Six particles with softened gravity: the lowest level of each permutation symmetry

Six particles of equal mass move in the three-dimensional continuum at zero total momentum, with H = Σpᵢ²/2m + Σv(rᵢⱼ) over 15 pairs and v(r) = −erf(r)/r. Units are ħ = m = 1. Functions of their positions are sorted by Young diagrams, from the symmetric [6] to the antisymmetric [1,1,1,1,1,1]. Bound the bottom E of the spectrum for each diagram. Which orderings follow?

Bounds and ranges are rounded outwards (lower ends down, upper ends up). Gaps come from the printed numbers.

Pairs. At zero total momentum H is the sum over pairs of ap² + v with a = 2/6 (Hall–Post), so an even pair is above that operator's lowest even level, and an odd pair above its lowest odd one (0 if there is none). These are at least −0.4140 and −0.1783. On average, even pairs outnumber odd ones by the diagram's content, Σ(column − row).
Stars. H is also half the sum, over each choice of a central particle, of the others moving independently around it in ap² + v with a = 1/5 (Lévy-Leblond). They must fill its levels as if each column of the diagram were one kind of fermion. Let Fₙ be the sum of the lowest n states; labels such as 1p count the levels within a partial wave. A column of length n then contributes [(6 − n)Fₙ + nFₙ₋₁]/2. The lowest states are at or above −0.5206 (1s), −0.2708 (1p ×3) and −0.1997 (2s).
diagram | content | even, odd pairs | pairs: E ≥
[6] | 15 | 15, 0 | −6.210
[5,1] | 9 | 12, 3 | −5.503
[4,2] | 5 | 10, 5 | −5.032
[4,1,1] | 3 | 9, 6 | −4.796
[3,3] | 3 | 9, 6 | −4.796
[3,2,1] | 0 | 7.5, 7.5 | −4.443
[3,1,1,1] | −3 | 6, 9 | −4.089
[2,2,2] | −3 | 6, 9 | −4.089
[2,2,1,1] | −5 | 5, 10 | −3.853
[2,1,1,1,1] | −9 | 3, 12 | −3.382
[1,1,1,1,1,1] | −15 | 0, 15 | −2.675
Stars beat pairs for none of these; for [1,1,1,1,1,1] they give 3 F₅ ≥ −4.599.

Upper bounds come from one determinant for each column, a product that has exactly that symmetry because the columns fill nested sets of oscillator orbitals, the lowest being exp(−r²/2s), filled in the order x, y, z, xx, xy, xz, yy, …. With Q quanta, their internal kinetic energy is (Q + 7.5)/2s, and their potential energy is a sum of Talmi integrals Iₖ, the means of v in the densities r²ᵏ exp(−r²/2s). As v is concave in r², any tangent α + λr² lies above it, and that solvable problem bounds E from the same side (envelope theory). The gap to the best lower bound is relative to the size of the lower bound.
diagram | Q | ⟨V⟩ | s | E ≤ | envelope: E ≤ | gap
[6] | 0 | 15I₀ | 1.16 | −6.056 | −4.787 | 2.5%
[5,1] | 1 | 12I₀ + 3I₁ | 1.34 | −5.223 | −3.852 | 5.1%
[4,2] | 2 | (39/4)I₀ + (9/2)I₁ + (3/4)I₂ | 1.56 | −4.499 | −3.112 | 11%
[4,1,1] | 2 | 9I₀ + 6I₁ | 1.56 | −4.451 | −3.112 | 7.2%
[3,3] | 3 | (33/4)I₀ + (9/2)I₁ + (9/4)I₂ | 1.84 | −3.885 | −2.550 | 19%
[3,2,1] | 3 | 7I₀ + 7I₁ + I₂ | 1.84 | −3.804 | −2.550 | 14%
[3,1,1,1] | 3 | 6I₀ + 9I₁ | 1.84 | −3.740 | −2.550 | 8.5%
[2,2,2] | 4 | 5I₀ + 8I₁ + 2I₂ | 2.19 | −3.216 | −2.126 | 21%
[2,2,1,1] | 4 | (17/4)I₀ + (19/2)I₁ + (5/4)I₂ | 2.19 | −3.168 | −2.126 | 18%
[2,1,1,1,1] | 5 | (23/8)I₀ + (95/8)I₁ − (19/8)I₂ + (21/8)I₃ | 2.61 | −2.743 | −1.799 | 19%
[1,1,1,1,1,1] | 7 | (29/2)I₁ − 5I₂ + (11/2)I₃ | 3.83 | −1.966 | −1.337 | 27%

What follows. The bounds order 41 of the 55 pairs of diagrams, through chains of these steps: [6] is below [5,1]; [5,1] is below [4,2], [4,1,1] and [3,3]; [4,2] and [4,1,1] are below [3,2,1], [3,1,1,1], [2,2,2] and [2,2,1,1]; [3,3] is below [2,2,1,1] and [2,1,1,1,1]; [3,2,1] and [3,1,1,1] are below [2,1,1,1,1]; [2,2,2], [2,2,1,1] and [2,1,1,1,1] are below [1,1,1,1,1,1]. The step from [6] to [5,1] costs between 0.55 and 0.99.